Density-matrix bounds for metaboric acid (HOBO) as B–O1–H bends, (8e, 8o)

The model geometry is planar Cs, with these bond lengths in Å: B–O1 1.32; B–O2 1.21; O1–H 0.96. Angles: O1–B–O2 180°, H–O1–B 117°. From there the angle B–O1–H is set to θ = 90°, 105°, 120°, 135°, 150°, 165° and 180°, the two arms turning rigidly in the molecular plane. At each point H is the Coulomb Hamiltonian of 8 electrons in the 8 natural orbitals of a ¹A′ CASSCF/cc-pVDZ solution, with 7 inner orbitals (6 a′, 1 a″) kept full. This finite model is defined by its integrals in double precision, and its lower bounds say nothing about the continuum.

Orbitals at 120° (Cs labels; main atomic weights):
1 (a′): σ(B–O1); O1 2p 73%, B 2p 13%
2 (a′): σ(O1–H); O1 2p 62%, H 1s 25%
3 (a″): π(B–O2); O2 2p 79%, B 2p 18%
4 (a′): in-plane π(B–O2); O2 2p 76%, B 2p 20%
5 (a′): in-plane π*(B–O2); B 2p 63%, O2 2p 20%, non-valence 13%
6 (a″): π*(B–O); B 2p 60%, O2 2p 18%, non-valence 18%
7 (a′): σ*(O1–H); H 1s 56%, O1 2p 18%, non-valence 15%
8 (a′): σ*(B–O1); B 2s 37%, O1 2p 17%, B 2p 14%, non-valence 22%

E(θ) is H's lowest singlet eigenvalue, in millihartree (mEh) from −175.091 hartree. The correlation energy will mean its depth below the restricted Hartree–Fock solution of H that is reached from Φ, the closed-shell determinant of these orbitals with most weight in that state. How do the lower bounds hold up along this path, and do MP2 or coupled cluster fall below them?

Energy bounds are rounded outwards (lower ones down, upper ones up), and MP2, CCSD and CCSD(T) energies towards E. The bounds' gaps, and the percentages that follow, come from the printed numbers.

⟨H⟩ is linear in the one- and two-electron density matrices (the moments), so its minimum under conditions that every state obeys is a lower bound, here certified in interval arithmetic. The minimizing moments are called the optimum. With annihilators a, occupations n = a†a and their total N, ⟨B†B⟩ ≥ 0 for any linear combination B of monomials aa (D), a†a† (Q) or a†a (G). For aaa (T1) or a†aa (T2), the three-electron terms cancel in ⟨B†B + BB†⟩ ≥ 0. The moments are spin-invariant, and obey the sum rules ⟨X(N − 8)⟩ = ⟨XS_z⟩ = 0 for X = 1 or a†a.

Full CI gives the trial state Ψ (¹A′), which is numerically exact, so the gaps below are the lower bounds' own slack.
θ | natural occupations | weight of Φ | correlation energy | E ≤
90° | 1.98 1.98 1.97 1.96 0.04 0.03 0.02 0.02 | 0.95 | 114 | −100.249
105° | 1.98 1.98 1.97 1.96 0.04 0.03 0.02 0.02 | 0.95 | 112 | −110.508
120° | 1.98 1.98 1.97 1.96 0.04 0.03 0.02 0.01 | 0.95 | 111 | −110.973
135° | 1.98 1.98 1.97 1.96 0.04 0.03 0.02 0.01 | 0.95 | 110 | −105.104
150° | 1.99 1.98 1.97 1.96 0.04 0.03 0.02 0.01 | 0.95 | 109 | −96.715
165° | 1.99 1.98 1.97 1.96 0.04 0.03 0.02 0.01 | 0.95 | 108 | −89.530
180° | 1.99 1.98 1.97 1.96 0.04 0.03 0.02 0.01 | 0.95 | 107 | −86.602

Lower bounds, with each gap as a share of the correlation energy:
θ | DQ | DQG | DQG+T1 | DQG+T1+T2
90° | −453 (309%) | −105.90 (5.0%) | −102.31 (1.8%) | −100.726 (0.42%)
105° | −493 (342%) | −115.94 (4.9%) | −112.442 (1.7%) | −110.971 (0.41%)
120° | −518 (367%) | −116.13 (4.6%) | −112.859 (1.7%) | −111.422 (0.40%)
135° | −539 (394%) | −109.91 (4.4%) | −106.947 (1.7%) | −105.539 (0.40%)
150° | −574 (438%) | −101.11 (4.0%) | −98.482 (1.6%) | −97.135 (0.39%)
165° | −633 (503%) | −93.37 (3.6%) | −91.186 (1.5%) | −89.935 (0.38%)
180° | −769 (638%) | −89.89 (3.1%) | −88.209 (1.5%) | −87.001 (0.37%)
mean seconds | 0.5 | 0.8 | 1.7 | 12

Next is the DQG optimum, uncertified. An eigenvalue is the least value of a condition's mean square over B with coefficients of norm 1 (– if above −10⁻⁵).
θ | DQG gap | largest difference from Ψ's occupations | T1 eigenvalue | T2 eigenvalue | gap closed by T1
90° | 5.651 | 0.0031 | −0.0059 | −0.011 | 64%
105° | 5.432 | 0.0032 | −0.0063 | −0.014 | 64%
120° | 5.157 | 0.0032 | −0.0061 | −0.014 | 63%
135° | 4.806 | 0.0031 | −0.0059 | −0.013 | 62%
150° | 4.395 | 0.0029 | −0.0056 | −0.012 | 60%
165° | 3.84 | 0.0027 | −0.0052 | −0.012 | 57%
180° | 3.288 | 0.0034 | −0.0055 | −0.012 | 51%

At 90°, where the DQG gap is largest in mEh, Ψ has the leading weights |22220000⟩ 0.946, |22111100⟩ 0.014, |22202000⟩ 0.0090 (digits are occupations of that point's natural orbitals, in order). The DQG optimum violates T1, for example on orbitals 3 [π(B–O2)], 6 [π*(B–O)] and 7 [σ*(O1–H)]. Take B₁ = a₇↑a₆↓a₆↑ and B₂ = a₇↑a₃↓a₃↑ (braces are anticommutators).
rounded mean of | Ψ | DQG
{B₁†, B₁} = n₆↑n₆↓n₇↑ + (1−n₆↑)(1−n₆↓)(1−n₇↑) = 1 − n₆↑ − n₆↓ − n₇↑ + n₆↑n₆↓ + n₆↑n₇↑ + n₆↓n₇↑ | 0.9653 | 0.9771
{B₂†, B₂} = n₃↑n₃↓n₇↑ + (1−n₃↑)(1−n₃↓)(1−n₇↑) | 0.0191 | 0.0079
{B₁†, B₂} = [n₇↑ + (1−n₇↑)]a†₆↑a†₆↓a₃↓a₃↑ = a†₆↑a†₆↓a₃↓a₃↑ | −0.0948 | −0.0992
In the last column the cross term's size exceeds the Cauchy–Schwarz limit √(0.9771×0.0079) = 0.0879. For B = B₁ + 8B₂, ⟨B†B + BB†⟩ = 0.9771 + 64×0.0079 − 16×0.0992 = −0.1045, against 0.6709 in Ψ. Alone, this 2×2 block gains next to nothing.

That optimum also violates T2, for example on orbitals 2 [σ(O1–H)], 3 [π(B–O2)] and 6 [π*(B–O)]. Take B₁ = a†₂↓a₆↓a₆↑ and B₂ = a†₂↓a₃↓a₃↑.
rounded mean of | Ψ | DQG
{B₁†, B₁} = (1−n₂↓)n₆↑n₆↓ + n₂↓(1−n₆↑)(1−n₆↓) = n₂↓ − n₂↓n₆↑ − n₂↓n₆↓ + n₆↑n₆↓ | 0.9647 | 0.9780
{B₂†, B₂} = (1−n₂↓)n₃↑n₃↓ + n₂↓(1−n₃↑)(1−n₃↓) | 0.0196 | 0.0071
{B₁†, B₂} = [(1−n₂↓) + n₂↓]a†₆↑a†₆↓a₃↓a₃↑ = a†₆↑a†₆↓a₃↓a₃↑ | −0.0948 | −0.0992
In the last column the cross term's size exceeds the Cauchy–Schwarz limit √(0.9780×0.0071) = 0.0833. For B = B₁ + 8B₂, ⟨B†B + BB†⟩ = 0.9780 + 64×0.0071 − 16×0.0992 = −0.1548, against 0.7023 in Ψ. Alone, this 2×2 block gains next to nothing.

At 120°, Ψ has the leading weights |22220000⟩ 0.948, |22111100⟩ 0.015, |22202000⟩ 0.0098. The DQG optimum violates T1, for example on orbitals 3 [π(B–O2)], 6 [π*(B–O)] and 7 [σ*(O1–H)]. Take B₁ = a₇↑a₆↓a₆↑ and B₂ = a₇↑a₃↓a₃↑.
rounded mean of | Ψ | DQG
{B₁†, B₁} = n₆↑n₆↓n₇↑ + (1−n₆↑)(1−n₆↓)(1−n₇↑) = 1 − n₆↑ − n₆↓ − n₇↑ + n₆↑n₆↓ + n₆↑n₇↑ + n₆↓n₇↑ | 0.966 | 0.979
{B₂†, B₂} = n₃↑n₃↓n₇↑ + (1−n₃↑)(1−n₃↓)(1−n₇↑) | 0.019 | 0.006
{B₁†, B₂} = [n₇↑ + (1−n₇↑)]a†₆↑a†₆↓a₃↓a₃↑ = a†₆↑a†₆↓a₃↓a₃↑ | −0.095 | −0.099
In the last column the cross term's size exceeds the Cauchy–Schwarz limit √(0.979×0.006) = 0.077. For B = B₁ + 8B₂, ⟨B†B + BB†⟩ = 0.979 + 64×0.006 − 16×0.099 = −0.221, against 0.662 in Ψ. Alone, this 2×2 block gains next to nothing.

That optimum also violates T2, for example on orbitals 2 [σ(O1–H)], 3 [π(B–O2)] and 6 [π*(B–O)]. Take B₁ = a†₂↓a₆↓a₆↑ and B₂ = a†₂↓a₃↓a₃↑.
rounded mean of | Ψ | DQG
{B₁†, B₁} = (1−n₂↓)n₆↑n₆↓ + n₂↓(1−n₆↑)(1−n₆↓) = n₂↓ − n₂↓n₆↑ − n₂↓n₆↓ + n₆↑n₆↓ | 0.966 | 0.979
{B₂†, B₂} = (1−n₂↓)n₃↑n₃↓ + n₂↓(1−n₃↑)(1−n₃↓) | 0.019 | 0.006
{B₁†, B₂} = [(1−n₂↓) + n₂↓]a†₆↑a†₆↓a₃↓a₃↑ = a†₆↑a†₆↓a₃↓a₃↑ | −0.095 | −0.099
In the last column the cross term's size exceeds the Cauchy–Schwarz limit √(0.979×0.006) = 0.077. For B = B₁ + 7B₂, ⟨B†B + BB†⟩ = 0.979 + 49×0.006 − 14×0.099 = −0.113, against 0.567 in Ψ. Alone, this 2×2 block gains next to nothing.

At 180°, Ψ has the leading weights |22220000⟩ 0.951, |22111100⟩ 0.014, |22020200⟩ 0.0090. The DQG optimum violates T1, for example on orbitals 3 [π(B–O2)], 6 [π*(B–O)] and 7 [σ*(O1–H)]. Take B₁ = a₇↑a₆↓a₆↑ and B₂ = a₇↑a₃↓a₃↑.
rounded mean of | Ψ | DQG
{B₁†, B₁} = n₆↑n₆↓n₇↑ + (1−n₆↑)(1−n₆↓)(1−n₇↑) = 1 − n₆↑ − n₆↓ − n₇↑ + n₆↑n₆↓ + n₆↑n₇↑ + n₆↓n₇↑ | 0.967 | 0.978
{B₂†, B₂} = n₃↑n₃↓n₇↑ + (1−n₃↑)(1−n₃↓)(1−n₇↑) | 0.018 | 0.007
{B₁†, B₂} = [n₇↑ + (1−n₇↑)]a†₆↑a†₆↓a₃↓a₃↑ = a†₆↑a†₆↓a₃↓a₃↑ | −0.096 | −0.100
In the last column the cross term's size exceeds the Cauchy–Schwarz limit √(0.978×0.007) = 0.083. For B = B₁ + 8B₂, ⟨B†B + BB†⟩ = 0.978 + 64×0.007 − 16×0.100 = −0.174, against 0.583 in Ψ. Alone, this 2×2 block gains next to nothing.

MP2, CCSD (iterated from the CISD amplitudes) and CCSD(T) are floating-point values for the same H, on the restricted Hartree–Fock solution that Φ relaxes to.
θ | HOMO–LUMO gap (hartree) | MP2 | CCSD | CCSD(T)
90° | 0.99 | −82.3 | −99.39 | −99.86
105° | 1.01 | −92.6 | −109.69 | −110.13
120° | 1.02 | −93.1 | −110.18 | −110.61
135° | 1.03 | −87.4 | −104.33 | −104.75
150° | 1.04 | −79.4 | −95.95 | −96.37
165° | 1.04 | −72.7 | −88.76 | −89.19
180° | 1.01 | −70.2 | −85.78 | −86.26
All the values shown lie above the upper bounds, and so above E.

One point's lower bound and another's upper bound enclose E(180°) − E(120°), which the trial energies put at 24.371.
conditions | at least | at most | width over that
DQG | −89.89 − (−110.973) = 21.083 | −86.602 − (−116.13) = 29.528 | 35%
DQG+T1 | −88.209 − (−110.973) = 22.764 | −86.602 − (−112.859) = 26.257 | 14%
DQG+T1+T2 | −87.001 − (−110.973) = 23.972 | −86.602 − (−111.422) = 24.82 | 3.5%
DQG+T1+T2 proves that 120° is the lowest of these points in this orbital space, whereas DQG+T1 cannot rule out 105°.